Certifying the spin gap of a C₁₂H₁₂ non-Kekulé diradical with one hexagon in the Hubbard model

The molecule is C₁₂H₁₂, with the SMILES [CH2]C(=C)C([CH2])=Cc1ccccc1. Its 12 carbons, numbered in that order, have one π orbital each, and the 12 bonds are 1–2–3, 4–5, 6–7–…–12, 2–4, 4–6 and 7–12. The Hamiltonian is H = −t Σ hᵢⱼ + U Σ nᵢ↑nᵢ↓, where hᵢⱼ = Σσ (c†ᵢσ cⱼσ + h.c.) hops along a bond. Here t = 1 and U = 2, so energies are in units of t.

For 12 π electrons in this finite lattice model, E(S) is the lowest energy with total spin S. Which spin lies lowest, and by how much?

Bounds are rounded outwards (lower ones down, upper ones up). Gaps and ratios come from the rounded numbers.

The Hückel levels are ±2.212, ±1.925, ±1.297, ±1, ±0.849 and 0 (twice), so 12 free electrons leave an open shell, with two in the two orbitals at 0. That level is spanned by |1⟩ − |3⟩ and 2|5⟩ − 2|6⟩ + |8⟩ − |10⟩ + |12⟩, which share no atom. Atoms 1, 3, 4, 7, 9 and 11 form one sublattice, against six in the other, so Lieb's theorem gives S = 0, but not the size of the gap. The table has the first four of the seven possible spins.

S | multiplets | free electrons | E(S) ≤ (Lanczos vector)
0 | 226,512 | −14.57 | −9.8490
1 | 382,239 | −14.57 | −9.8150
2 | 196,625 | −12.87 | −8.6905
3 | 44,044 | −10.87 | −7.3028

The trial states suggest Δ = E(1) − E(0) ≈ 0.0340, but a positive lower bound on Δ needs a lower bound on E(1) above −9.8490. We minimize ⟨H⟩ over moments for which ⟨A†B⟩ is a positive semidefinite matrix, and verify the dual solution in interval arithmetic. The sector enters as ⟨A†Z⟩ = 0 for Z = Σnᵢ − 12 and the total Sᶻ − S and S⁺, which annihilate a multiplet's top state. Moments are averaged over particle–hole conjugation and the four permutations of the atoms that preserve H. Rung 0 draws A and B from 1, cᵢσ, nᵢ, nᵢ↑nᵢ↓, cᵢ↑cᵢ↓ and the spins Sᵢ, and each later rung adds a family, all together with adjoints, spin-rotated images and i ↔ j.

rung | added | moments | seconds | E(0) ≥ | E(1) ≥ | Δ ≥ | Δ ≤
0 | – | 190 and 335 | 0.4 | −14.5660 | −14.5660 | −4.7170 | 4.7510
1 | nᵢ↓cᵢ↑ on the 12 atoms | 246 and 452 | 0.5 | −10.4999 | −10.2338 | −0.3848 | 0.6849
2 | Sᶻᵢcⱼ↑ + S⁻ᵢcⱼ↓ on the 12 bonds | 430 and 851 | 1.6 | −10.1083 | −9.9948 | −0.1458 | 0.2933
3 | Sᶻᵢcₖ↑ + S⁻ᵢcₖ↓ on the 15 pairs i, k two bonds apart | 814 and 1664 | 6.6 | −9.9811 | −9.9274 | −0.0784 | 0.1661
4 | c†ᵢσ cⱼσ′ and cᵢσ cⱼσ′ on the 12 bonds | 1024 and 2135 | 13 | −9.9787 | −9.9226 | −0.0736 | 0.1637
5 | nᵢcⱼ↑ on the 12 bonds | 1396 and 2927 | 29 | −9.9695 | −9.9125 | −0.0635 | 0.1545
6 | c†ⱼ↓cᵢ↑cᵢ↓ on the 12 bonds | 1862 and 3907 | 53 | −9.9343 | −9.8796 | −0.0306 | 0.1193

No rung proves Δ > 0: the last leaves 0.0646 between the bounds on E(1), which is 1.9 times the expected gap. The differences of each rung's two lower bounds, 0.2661, 0.1135, 0.0537, 0.0561, 0.0570 and 0.0547 from rung 1 on, are only estimates. At rung 4, a rotation-invariant mixture with only ⟨S²⟩ ≥ 2 has 1024 moments and gives E(1) ≥ −9.9743, a loss of 0.0517. Keeping Sᶻ = 1 but dropping the condition on S⁺ gives −9.9228, a loss of 0.0002.

Some uncertified moments at rung 6, beside the symmetry-averaged trial states', are:

moment | S = 0, optimum | S = 0, trial | S = 1, optimum | S = 1, trial
⟨Sᶻ₁⟩ | 0.000 | 0.000 | 0.280 | 0.279
⟨Sᶻ₂⟩ | 0.000 | 0.000 | −0.056 | −0.057
⟨Sᶻ₄⟩ | 0.000 | 0.000 | −0.035 | −0.047
⟨Sᶻ₅⟩ | 0.000 | 0.000 | 0.217 | 0.229
⟨Sᶻ₆⟩ | 0.000 | 0.000 | 0.198 | 0.220
⟨Sᶻ₇⟩ | 0.000 | 0.000 | −0.025 | −0.032
⟨Sᶻ₈⟩ | 0.000 | 0.000 | 0.060 | 0.060
⟨Sᶻ₉⟩ | 0.000 | 0.000 | −0.016 | −0.023
⟨h₁₂⟩ | 1.208 | 1.210 | 1.214 | 1.224
⟨h₂₄⟩ | 0.721 | 0.712 | 0.685 | 0.657
⟨h₄₅⟩ | 1.283 | 1.281 | 1.289 | 1.310
⟨h₄₆⟩ | 1.088 | 1.090 | 1.090 | 1.090
⟨h₆₇⟩ | 0.965 | 0.913 | 0.947 | 0.921
⟨h₇₈⟩ | 1.091 | 1.114 | 1.096 | 1.111
⟨h₈₉⟩ | 1.289 | 1.296 | 1.287 | 1.297
⟨h₉,₁₀⟩ | 1.223 | 1.234 | 1.224 | 1.233
electrons per orbital at −1.000 | 1.917 | 1.931 | 1.916 | 1.931
electrons per orbital at −0.849 | 1.879 | 1.878 | 1.874 | 1.893
electrons per orbital at 0.000 | 1.000 | 1.000 | 1.000 | 1.000
electrons per orbital at 0.849 | 0.121 | 0.122 | 0.126 | 0.107

For other values of U the first rungs give these lower bounds on Δ.

U | E(0) ≤ | E(1) ≤ | difference | rung 1 | rung 2 | rung 3 | rung 4
1 | −11.988 | −11.975 | 0.013 | −0.115 | −0.048 | −0.023 | −0.021
4 | −6.774 | −6.723 | 0.051 | −0.864 | −0.358 | −0.193 | −0.188
8 | −3.851 | −3.813 | 0.038 | −0.976 | −0.421 | −0.184 | −0.182
16 | −2.003 | −1.982 | 0.021 | −0.649 | −0.266 | −0.085 | −0.085